Three charges, L = 1 with even parity: a lower bound from the local energy, built term by term

Particles 1 and 2 move with masses 1 and 4 and charges −1 and −1, around a fixed particle 3 of charge 4. The distances of 1 and 2 from 3 are a and b, and from each other u. Throughout, ∇² stands for Σ∇ᵢ²/mᵢ and ∇f·∇g for Σ∇ᵢf·∇ᵢg/mᵢ, summed over the moving particles. E is the lowest level with orbital angular momentum 1 and even parity. In units with ħ = 1, in which the Coulomb energy of unit charges at unit distance is 1,
  H = −∇²/2 + V, with V = −4/a − 4/b + 1/u.
A large variational calculation gives E ≈ −9.15183 (computed), and the continuum for this symmetry starts at −8 (the symmetry rules out s orbitals). The task is to prove a lower bound without a basis set.

The configurations are |a − b| ≤ u ≤ a + b. The cosines of the triangle's angles at 1, 2 and 3 are c₁ = (a² + u² − b²)/(2au), c₂ = (b² + u² − a²)/(2bu) and c = (a² + b² − u²)/(2ab). The Cartesian coordinates x₁, y₁, x₂, y₂ are measured from 3. The lowest state with angular momentum 0 about the z axis is unique and has no nodes beyond those that its symmetry forces, so it is χ times a function of a, b and u, where χ = x₁y₂ − y₁x₂. As ∇²χ = 0, ∇²(χf) = χΔf, where Δf = ∇²f + 2∇χ·∇f/χ. Then
  |∇a|² = 1, |∇b|² = 1/4, |∇u|² = 5/4, ∇a·∇b = 0, ∇a·∇u = c₁, ∇b·∇u = c₂/4, Δa = 4/a, Δb = 1/b, Δu = 5/u.

The local energy of φ = χ exp(−S) is
  W = Hφ/φ = V + ΔS/2 − |∇S|²/2.
For any state ψ of this form, integration by parts gives ⟨ψ|H − W|ψ⟩ = ∫|∇ψ − ψ∇φ/φ|²/2 ≥ 0, so E ≥ inf W (Barta's inequality). Here S must be finite inside the region. It may have cusps, but no kink across a surface, which would add a delta function to W. W is concave in the coefficients of S, so optimizing them is a convex problem with one constraint for each configuration, and only a few constraints are active. Adding a multiple of f to S changes W at the rate Δf/2 − ∇S·∇f. It can raise the best bound by at most its coefficient times the sum of these rates, weighted by the active constraints' Lagrange multipliers. Limits are for ε → 0⁺. Where W diverges, the constraint is that its leading coefficient is not negative, and the rates are those of that coefficient. The rates use the printed coefficients. Multipliers and optimized values are only computed. The multipliers add up to 1, apart from those where W diverges, and negligible ones are left out. “Proved” means that W ≥ the bound, with its denominators cleared, was verified rigorously for all configurations by Bernstein subdivision. Proved bounds are rounded down, and the gaps and their percentages come from the bounds and E as printed.

Start with S = αa + βb + γu, for which
  W = 2(α − 2)/a + (β − 8)/(2b) + (5γ + 2)/(2u) − α²/2 − β²/8 − 5γ²/8 − αγc₁ − βγc₂/4.
With γ = 0, β = 8 and α = 2, E ≥ −10 is proved, which leaves a gap of 0.85 to the computed E.
At the optimum, the active constraints are:
  (1) a = 1/ε + 0.5, b = 0.5, u = 1/ε (particle 1 far away, in line on the same side of 3): W → −α²/2 − αγ − β²/8 + βγ/4 − 5γ²/8 + β − 8, multiplier 1
  (2) a = 0.5 + ε, b = ε, u = 0.5 (particle 2 at 3, in line on the same side of 3): εW → β/2 − 4, multiplier 2
  (3) a = ε, b = 0.5 + ε, u = 0.5 (particle 1 at 3, in line on the same side of 3): εW → 2α − 4, multiplier 1
Constraint (1) lies on a = 1/ε + ℓ, b = ℓ, u = 1/ε for some ℓ, where
  W → (β − 8)/(2ℓ) − (α + γ)²/2 − (β − γ)²/8.

Each new term comes from a scan of simple ones, with constants sized from the variational wave function. Every candidate in turn is added, with all the coefficients roughly optimized, and one is picked by how much of the gap it closes, with a penalty for a long Δf. The other candidates shown are sampled afterwards, favouring those that gain, but leaving out any that beat it or nearly tie. Pairs of the candidates shown are tried too, though some may be skipped. A pair is kept only if it looks clearly better than those tried that include the term picked and have no tiny coefficient. The search also tries dropping a term that it added earlier, or changing any constant in it. These tries are reported only when they are adopted.

Round 1. About 200 candidates are tried for a term δf, including these:
  f = ab/(a + b), Δf = (2a⁴ + a³b + 4ab³ + 8b⁴)/(2ab(a + b)³).
  f = 1/(10 + a + u), Δf = −4/(a(10 + a + u)²) − 5/(u(10 + a + u)²) + (9 + 8c₁)/(2(10 + a + u)³).
  f = (u − a)²/(1 + a + u)³, Δf = −8(u − a)/(a(1 + a + u)³) + 10(u − a)/(u(1 + a + u)³) + (9 − 8c₁)/(2(1 + a + u)³) − 12(u − a)²/(a(1 + a + u)⁴) − 15(u − a)²/(u(1 + a + u)⁴) − 3(u − a)/(1 + a + u)⁴ + 3(9 + 8c₁)(u − a)²/(1 + a + u)⁵.
  f = abu/(10 + a + b + u)³.
  f = a²/(b + u), Δf = 10/(b + u) − a²/(b(b + u)²) − 5a²/(u(b + u)²) − 4ac₁/(b + u)² + a²(3 + c₂)/(b + u)³.
With all the coefficients optimized again:
  f | rates at (1), (2), (3) | weighted sum | best δ | bound
  ab/(a + b) | −1, 0.5, 2 | 2 | 0.33 | −9.54
  1/(10 + a + u) | 0, 0, −0.018 | −0.018 | no gain (meaning under about 1% of what is left to gain)
  (u − a)²/(1 + a + u)³ | 0, 0, −0.89 | −0.89 | no gain
  abu/(10 + a + b + u)³ | 0, 0.000094, 0.00038 | 0.00057 | no gain
  a²/(b + u) | −3, −0.5, 0 | −4 | −0.18 | −9.66
Keep ab/(a + b), so that S = αa + βb + γu + δab/(a + b).
With δ = 0.34, γ = 0, β = 7.66 and α = 1.76, E ≥ −9.55 is proved, which leaves a gap of 0.40.
At the optimum, the active constraints are:
  (1) a = 1/ε² + 1/ε, b = 1/ε, u = 1/ε² (both far away, in line on the same side of 3): W → −α²/2 − αγ − β²/8 + βγ/4 − βδ/4 − 5γ²/8 + γδ/4 − δ²/8, multiplier 0.67
  (2) a = 1/ε², b = 1/ε, u = 1/ε² + 1/ε (both far away, in line on opposite sides of 3): W → −α²/2 − αγ − β²/8 − βγ/4 − βδ/4 − 5γ²/8 − γδ/4 − δ²/8, multiplier 0.33
  (3) a = 1/ε + ε, b = ε, u = 1/ε (particle 2 at 3, particle 1 far away, in line on the same side of 3): εW → β/2 + δ/2 − 4, multiplier 3.2
  (4) a = 0.96ε, b = ε, u = 1.96ε (both at 3, in line on opposite sides of 3): the coefficient of 1/ε in W, multiplier 0.84

Round 2. About 200 candidates are tried for a term ηf, including these:
  f = 1/(5 + a + b), Δf = −4/(a(5 + a + b)²) − 1/(b(5 + a + b)²) + 5/(2(5 + a + b)³).
  f = ab/(2 + a + b), Δf = a/(b(2 + a + b)) + 4b/(a(2 + a + b)) − 3a/(2(2 + a + b)²) − 6b/(2 + a + b)² + 5ab/(2(2 + a + b)³).
  f = 1/(0.5 + a + b), Δf = −4/(a(0.5 + a + b)²) − 1/(b(0.5 + a + b)²) + 5/(2(0.5 + a + b)³).
  f = ln(10 + a + u), Δf = 4/(a(10 + a + u)) + 5/(u(10 + a + u)) − (9 + 8c₁)/(4(10 + a + u)²).
  f = a/(5 + b + u), Δf = 4/(a(5 + b + u)) − a/(b(5 + b + u)²) − 5a/(u(5 + b + u)²) − 2c₁/(5 + b + u)² + a(3 + c₂)/(5 + b + u)³.
  f = ln(0.1 + (u − a)²), Δf = −8(u − a)/(a(0.1 + (u − a)²)) + 10(u − a)/(u(0.1 + (u − a)²)) + (9 − 8c₁)/(2(0.1 + (u − a)²)) + (8c₁ − 9)(u − a)²/(0.1 + (u − a)²)².
With all the coefficients optimized again:
  f | rates at (1), (2), (3), (4) | weighted sum | best η | bound
  1/(5 + a + b) | 0, 0, 0, −0.10 | −0.084 | −5.3 | −9.31
  ab/(2 + a + b) | −2, −2, 0.5, 0 | −0.4 | −0.41 | −9.44
  1/(0.5 + a + b) | 0, 0, 0, −10 | −8.4 | −0.32 | −9.33
  ln(10 + a + u) | 0, 0, 0, 0.34 | 0.29 | 1.6 | −9.37
  a/(5 + b + u) | 0, 0, 0, 0.42 | 0.35 | 1.3 | −9.37
  ln(0.1 + (u − a)²) | 0, 0, 0, 0 | 0 | no gain
Keep 1/(5 + a + b), so that S = αa + βb + γu + δab/(a + b) + η/(5 + a + b).
With η = −5, δ = 0.5, γ = −0.02, β = 7.5 and α = 1.58, E ≥ −9.315 is proved, which leaves a gap of 0.16.
At the optimum, the active constraints are:
  (1) a = 3.54, b = 0.24, u = 3.3 (in line on the same side of 3): multiplier 0.52
  (2) a = 0.7, b = 0.31, u = 1.01 (in line on opposite sides of 3): multiplier 0.48
  (3) a = 1/ε + ε, b = ε, u = 1/ε (particle 2 at 3, particle 1 far away, in line on the same side of 3): εW → β/2 + δ/2 − 4, multiplier 0.28

Round 3. About 200 candidates are tried for a term ζf, including these:
  f = 1/(0.5 + a + b).
  f = abu/(1 + a + b + u)².
  f = (u − a)²/(3 + a + u)³, Δf = −8(u − a)/(a(3 + a + u)³) + 10(u − a)/(u(3 + a + u)³) + (9 − 8c₁)/(2(3 + a + u)³) − 12(u − a)²/(a(3 + a + u)⁴) − 15(u − a)²/(u(3 + a + u)⁴) − 3(u − a)/(3 + a + u)⁴ + 3(9 + 8c₁)(u − a)²/(3 + a + u)⁵.
  f = (u − a)²/(10 + a + u)³, Δf = −8(u − a)/(a(10 + a + u)³) + 10(u − a)/(u(10 + a + u)³) + (9 − 8c₁)/(2(10 + a + u)³) − 12(u − a)²/(a(10 + a + u)⁴) − 15(u − a)²/(u(10 + a + u)⁴) − 3(u − a)/(10 + a + u)⁴ + 3(9 + 8c₁)(u − a)²/(10 + a + u)⁵.
  f = (a − b)²/(0.5 + u), Δf = 8(a − b)/(a(0.5 + u)) − 2(a − b)/(b(0.5 + u)) + 5/(2(0.5 + u)) − 5(a − b)²/(u(0.5 + u)²) + (a − b)(c₂ − 4c₁)/(0.5 + u)² + 5(a − b)²/(2(0.5 + u)³).
  f = au/(a + u), Δf = (10a⁴ + 9a³u − 4ab²u + 8au³ + 8u⁴)/(2au(a + u)³).
  f = ln(3 + a + b + u), Δf = 4/(a(3 + a + b + u)) + 1/(b(3 + a + b + u)) + 5/(u(3 + a + b + u)) − (5 + 4c₁ + c₂)/(2(3 + a + b + u)²).
With all the coefficients optimized again:
  f | rates at (1), (2), (3) | weighted sum | best ζ | bound
  1/(0.5 + a + b) | 0.070, 0.030, 0 | 0.051 | no gain
  abu/(1 + a + b + u)² | −0.00028, −0.029, 0.13 | 0.022 | 1.4 | −9.296
  (u − a)²/(3 + a + u)³ | −0.00079, −0.011, 0 | −0.0057 | −9.4 | −9.265
  (u − a)²/(10 + a + u)³ | −0.00016, −0.00076, 0 | −0.00045 | −97 | −9.271
  (a − b)²/(0.5 + u) | −2.8, 1.5, −1 | −1.0 | −0.12 | −9.223
  au/(a + u) | 0.047, 0.14, 0 | 0.092 | 0.13 | −9.298
  ln(3 + a + b + u) | −0.0046, −0.19, 0 | −0.094 | −0.58 | −9.272
Keep (a − b)²/(0.5 + u), so that S = αa + βb + γu + δab/(a + b) + η/(5 + a + b) + ζ(a − b)²/(0.5 + u).
With ζ = −0.12, η = −6, δ = 0.11, γ = −0.11, β = 7.651 and α = 1.66, E ≥ −9.227 is proved, which leaves a gap of 0.075.
At the optimum, the active constraints are:
  (1) a = 1.734, b = 0.277, u = 1.683 (75° apart as seen from 3): multiplier 0.83
  (2) a = 0.56, b = 0.31, u = 0.87 (in line on opposite sides of 3): multiplier 0.17
  (3) a = ε + ε², b = ε², u = ε (both at 3, in line on the same side of 3): ε²W → β/2 + δ/2 − η/50 − 4, multiplier 0.31
  (4) a = 1/ε + ε, b = ε, u = 1/ε (particle 2 at 3, particle 1 far away, in line on the same side of 3): εW → β/2 + δ/2 − ζ − 4, multiplier 0.15
  (5) a = ε², b = ε + ε², u = ε (both at 3, in line on the same side of 3): ε²W → 2α + 2δ − 2η/25 − 4, multiplier 0.0073

Round 4. About 190 candidates are tried for a term κf, including these:
  f = u²/(2 + u), Δf = 25/(2(2 + u)) − 10u/(2 + u)² + 5u²/(2(2 + u)³).
  f = ln(20 + a² + b² + u²), Δf = (500 + 18a² + 27b² + 15u²)/(20 + a² + b² + u²)².
  f = ln(10 + b² + u²), Δf = (150 + a² + 13b² + 9u²)/(10 + b² + u²)².
  f = ln(2 + a² + b² + u²), Δf = (50 + 18a² + 27b² + 15u²)/(2 + a² + b² + u²)².
With all the coefficients optimized again:
  f | rates at (1), (2), (3), (4), (5) | weighted sum | best κ | bound
  u²/(2 + u) | 0.21, −0.19, 0, 0, 0 | 0.14 | 0.18 | −9.205
  ln(20 + a² + b² + u²) | 0.021, 0.13, 0, 0, 0 | 0.040 | 0.55 | −9.212
  ln(10 + b² + u²) | 0.11, −0.024, 0, 0, 0 | 0.087 | 0.40 | −9.199
  ln(2 + a² + b² + u²) | −0.20, 0.48, 0, 0, 0 | −0.084 | −0.081 | −9.217
Keep ln(10 + b² + u²), so that S = αa + βb + γu + δab/(a + b) + η/(5 + a + b) + ζ(a − b)²/(0.5 + u) + κ ln(10 + b² + u²).
With κ = 0.4, ζ = −0.13, η = −6.5, δ = 0.12, γ = −0.217, β = 7.621 and α = 1.64, E ≥ −9.201 is proved, which leaves a gap of 0.049.
At the optimum, the active constraints are:
  (1) a = 1.957, b = 0.342, u = 1.985 (90° apart as seen from 3): multiplier 0.73
  (2) a = 1.208, b = 0.275, u = 1.107 (62° apart as seen from 3): multiplier 0.22
  (3) a = 0.24, b = 0.16, u = 0.4 (in line on opposite sides of 3): multiplier 0.05
  (4) a = 1/ε + ε, b = ε, u = 1/ε (particle 2 at 3, particle 1 far away, in line on the same side of 3): εW → β/2 + δ/2 − ζ − 4, multiplier 0.53
  (5) a = ε + ε², b = ε², u = ε (both at 3, in line on the same side of 3): ε²W → β/2 + δ/2 − η/50 − 4, multiplier 0.21

Round 5. Try other constants in the term 1/(5 + a + b), written as 1/(k + a + b):
  k = 1: −9.188
  k = 2: −9.186
  k = 10: −9.234
Keep k = 2, so that S = αa + βb + γu + δab/(a + b) + η/(2 + a + b) + ζ(a − b)²/(0.5 + u) + κ ln(10 + b² + u²).
With κ = 0.34, ζ = −0.14, η = −1.05, δ = 0.02, γ = −0.201, β = 7.73 and α = 1.72, E ≥ −9.188 is proved, which leaves a gap of 0.036.
At the optimum, the active constraints are:
  (1) a = 1.131, b = 0.232, u = 1.073 (70° apart as seen from 3): multiplier 0.58
  (2) a = 2.543, b = 0.268, u = 2.665 (114° apart as seen from 3): multiplier 0.38
  (3) a = 0.42, b = 0.44, u = 0.86 (in line on opposite sides of 3): multiplier 0.02
  (4) a = 0.34, b = 1.5, u = 1.84 (in line on opposite sides of 3): multiplier 0.02
  (5) a = ε², b = ε + ε², u = ε (both at 3, in line on the same side of 3): ε²W → 2α + 2δ − η/2 − 4, multiplier 0.027

Round 6. About 180 candidates are tried for a term νf, including these:
  f = ln(2 + (a − b)²), Δf = 8(a − b)/(a(2 + (a − b)²)) − 2(a − b)/(b(2 + (a − b)²)) + 5/(2(2 + (a − b)²)) − 5(a − b)²/(2 + (a − b)²)².
  f = ln(1 + b² + u²), Δf = (15 + a² + 13b² + 9u²)/(1 + b² + u²)².
  f = ln(1 + (a − b)²), Δf = 8(a − b)/(a(1 + (a − b)²)) − 2(a − b)/(b(1 + (a − b)²)) + 5/(2(1 + (a − b)²)) − 5(a − b)²/(1 + (a − b)²)².
  f = ln(2 + u), Δf = 5/(u(2 + u)) − 5/(4(2 + u)²).
  f = (a − b)³/(0.5 + u)², Δf = 12(a − b)²/(a(0.5 + u)²) − 3(a − b)²/(b(0.5 + u)²) + 15(a − b)/(2(0.5 + u)²) − 10(a − b)³/(u(0.5 + u)³) + 3(a − b)²(c₂ − 4c₁)/(0.5 + u)³ + 15(a − b)³/(2(0.5 + u)⁴).
  f = ln(2 + a² + b² + u²).
With all the coefficients optimized again:
  f | rates at (1), (2), (3), (4), (5) | weighted sum | best ν | bound
  ln(2 + (a − b)²) | 0.22, −0.47, 0.55, −3.8, 0 | −0.12 | −0.037 | −9.185
  ln(1 + b² + u²) | 1.2, −1.1, −0.87, −2.1, 0 | 0.22 | 0.049 | −9.178
  ln(1 + (a − b)²) | 0.13, −0.60, 1.1, −5.6, 0 | −0.24 | −0.020 | −9.184
  ln(2 + u) | 0.30, −0.37, −0.33, −0.67, 0 | 0.013 | 0.17 | −9.184
  (a − b)³/(0.5 + u)² | 0.18, 0.65, −0.039, 2.1, 0 | 0.39 | 0.030 | −9.180
  ln(2 + a² + b² + u²) | 0.71, −0.87, 0.57, −1.3, 0 | 0.067 | 0.050 | −9.184
Keep ln(1 + b² + u²), so that S = αa + βb + γu + δab/(a + b) + η/(2 + a + b) + ζ(a − b)²/(0.5 + u) + κ ln(10 + b² + u²) + ν ln(1 + b² + u²).
With ν = 0.05, κ = 0.47, ζ = −0.15, η = −1.15, δ = 0.006, γ = −0.2805, β = 7.707 and α = 1.712, E ≥ −9.18 is proved, which leaves a gap of 0.028.

So far, S = 1.712a + 7.707b − 0.2805u + 0.006ab/(a + b) − 1.15/(2 + a + b) − 0.15(a − b)²/(0.5 + u) + 0.47 ln(10 + b² + u²) + 0.05 ln(1 + b² + u²)
gives E ≥ −9.18. The gap is 3.3% of the first one, and 2.4% of the binding energy. Optimized, all the terms give −9.178, and leaving out one that was added earlier would give:
  without ab/(a + b): −9.179
  without 1/(2 + a + b): −9.54
  without (a − b)²/(0.5 + u): −9.255
  without ln(10 + b² + u²): −9.214

The search went further. Those steps are left out, as each gained little or was not proved, but they did lead to a better bound. The best one proved is E ≥ −9.1724, which leaves a gap of 0.021, and comes from
  S = 1.683a + 7.7514b − 0.2875u − 1.01/(2 + a + b) − 0.14(a − b)²/(0.5 + u) + 0.45 ln(10 + b² + u²) + 0.03 ln(1 + b² + u²) + 0.11au/(a + u) + 0.024(b − u)²/(0.5 + b + u)².